Barta and Temple with polynomials for a Coulomb-plus-quadratic potential in a ball

(a) A particle in the unit ball, with ψ = 0 on the boundary, has H = −∇² + V with V = −2/r − 2r² (ħ²/2m = 1). E₀ is its lowest energy. Enclose E₀.
(b) As in (a), with V = −6/r − 2r².

Bounds are rounded outwards (lower ones down, upper ones up), the second level without V is rounded down, and energy variances are rounded up. Gaps and percentages come from the rounded numbers as printed.

(a) The ground state has no node, so work among radial states. Here ∇²ψ = ψ″ + 2ψ′/r, with weight r².

If ψ > 0 inside, Barta's inequality gives E₀ ≥ inf U, where U = Hψ/ψ.

For ψ = (1 − r)(1 − r/3) = 1 − 4r/3 + r²/3, Hψ = 2/(3r) + 2/3 − 2r/3 − 2r² + 8r³/3 − 2r⁴/3, and
  r(3 − r)(1 − r)(U − 52/15) = 2 − 42r/5 + 178r²/15 − 142r³/15 + 8r⁴ − 2r⁵ = (r − 1/2)²[(r − 1/3)²(14/3 − 2r) + 794/135 + 11r/30] + (r − 151/240)² + 239/57600 ≥ 0
so E₀ ≥ 52/15 > 3.46666.

For ψ = (1 − r)(1 − r/32 − 5r²/16) = 1 − 33r/32 − 9r²/32 + 5r³/16, Hψ = 1/(16r) + 15/4 − 51r/16 − 21r²/8 + 33r³/16 + 9r⁴/16 − 5r⁵/8, and
  r(32 − r − 10r²)(U − 209/50) = 2 − 294r/25 + 1209r²/50 − 111r³/5 + 2r⁴ + 20r⁵ = (r − 2/5)²[(r − 1/4)²(28 + 20r) + 43/4 + 7r/4] ≥ 0
so E₀ ≥ 209/50 = 4.18.

Without V the second level of this sector is 4π² > 39. As for hydrogen, −(1/5)∇² − 2/r ≥ −1²/(1/5) = −5, which leaves 4/5 of the kinetic energy. As
  V + 2/r + 2 = 2 − 2r² = 2(1 − r²) ≥ 0
H's second level is E₁ ≥ 156/5 − 5 − 2 > 24 = ρ. If E₁ ≥ ρ, then (H − E₀)(H − ρ) ≥ 0, so a state of mean energy η < ρ and variance σ² gives Temple's bounds η − σ²/(ρ − η) ≤ E₀ ≤ η.

For ψ = 1 − r − r²/3 + r³/3, (H − 4)ψ = 2r/3 − 4r²/3 + 2r³/3 + 2r⁴/3 − 2r⁵/3. Averaging over the normalized measure, ⟨rⁿ⟩ = 3/(n + 3). Then
  ‖ψ‖² = ⟨1 − 2r + r²/3 + 4r³/3 − 5r⁴/9 − 2r⁵/9 + r⁶/9⟩ = 1 − 3/2 + 1/5 + 2/3 − 5/21 − 1/12 + 1/27 = 311/3780
  (ψ, (H − 4)ψ) = ⟨2r/3 − 2r² + 16r³/9 + 2r⁴/3 − 2r⁵ + 2r⁶/3 + 4r⁷/9 − 2r⁸/9⟩ = 1/2 − 6/5 + 8/9 + 2/7 − 3/4 + 2/9 + 2/15 − 2/33 = 271/13860
  ‖(H − 4)ψ‖² = ⟨4r²/9 − 16r³/9 + 8r⁴/3 − 8r⁵/9 − 20r⁶/9 + 8r⁷/3 − 4r⁸/9 − 8r⁹/9 + 4r¹⁰/9⟩ = 4/15 − 8/9 + 8/7 − 1/3 − 20/27 + 4/5 − 4/33 − 2/9 + 4/39 = 769/135135
so η = 4 + (271/13860)/(311/3780) = 14497/3421 and σ² = (769/135135)/(311/3780) − (813/3421)² < 0.0127. Thus E₀ ≥ 14497/3421 − 0.0127/(24 − 14497/3421) > 4.23700.

So 4.23700 ≤ E₀ ≤ 4.23765, a gap of 0.0064% of the kinetic energy (10.1). Numerically (uncertified) E₀ ≈ 4.237241. On the same scale the lower bounds 3.46666, 4.18000 and 4.23700 miss it by 7.6%, 0.57% and 0.0024%, and the upper by 0.0040%.

(b) For ψ = (1 − r)(1 − 2r + 2r²) = 1 − 3r + 4r² − 2r³, Hψ = −6 + 10r² + 6r³ − 8r⁴ + 4r⁵, and
  (1 − r)(1 − 2r + 2r²)(U + 14) = 8 − 42r + 66r² − 22r³ − 8r⁴ + 4r⁵ = 4r³(r − 1)² + (r − 2/5)²(757/20 − 26r) + (147/20)(r − 18/35)² ≥ 0
so E₀ ≥ −14.

As for hydrogen, −(1/2)∇² − 6/r ≥ −3²/(1/2) = −18, which leaves 1/2 of the kinetic energy. As
  V + 6/r + 2 = 2 − 2r² = 2(1 − r²) ≥ 0
H's second level is E₁ ≥ 39/2 − 18 − 2 > −1 = ρ.

For ψ = 1 − 7r/3 + 2r² − 2r³/3, (H + 8)ψ = −4/(3r) + 10 − 68r/3 + 18r² − 2r³/3 − 4r⁴ + 4r⁵/3. Averaging over the normalized measure, ⟨rⁿ⟩ = 3/(n + 3). Then
  ‖ψ‖² = ⟨1 − 14r/3 + 85r²/9 − 32r³/3 + 64r⁴/9 − 8r⁵/3 + 4r⁶/9⟩ = 1 − 7/2 + 17/3 − 16/3 + 64/21 − 1 + 4/27 = 11/378
  (ψ, (H + 8)ψ) = ⟨−4/(3r) + 118/9 − 146r/3 + 826r²/9 − 284r³/3 + 146r⁴/3 − 8r⁵/3 − 32r⁶/3 + 16r⁷/3 − 8r⁸/9⟩ = −2 + 118/9 − 73/2 + 826/15 − 142/3 + 146/7 − 1 − 32/9 + 8/5 − 8/33 = 5/1386
  ‖(H + 8)ψ‖² = ⟨16/(9r²) − 80/(3r) + 1444/9 − 1504r/3 + 7880r²/9 − 2456r³/3 + 812r⁴/3 + 184r⁵ − 204r⁶ + 160r⁷/3 + 128r⁸/9 − 32r⁹/3 + 16r¹⁰/9⟩ = 16/3 − 40 + 1444/9 − 376 + 1576/3 − 1228/3 + 116 + 69 − 68 + 16 + 128/33 − 8/3 + 16/39 = 515/1287
so η = −8 + (5/1386)/(11/378) = −953/121 and σ² = (515/1287)/(11/378) − (15/121)² < 13.8. Thus E₀ ≥ −953/121 − 13.8/(−1 + 953/121) > −9.89.

So −9.89 ≤ E₀ ≤ −7.87, a gap of 15% of the kinetic energy (13.7). Numerically (uncertified) E₀ ≈ −7.996. On the same scale the lower bounds −14.00 and −9.89 miss it by 44% and 14%, and the upper by 0.92%.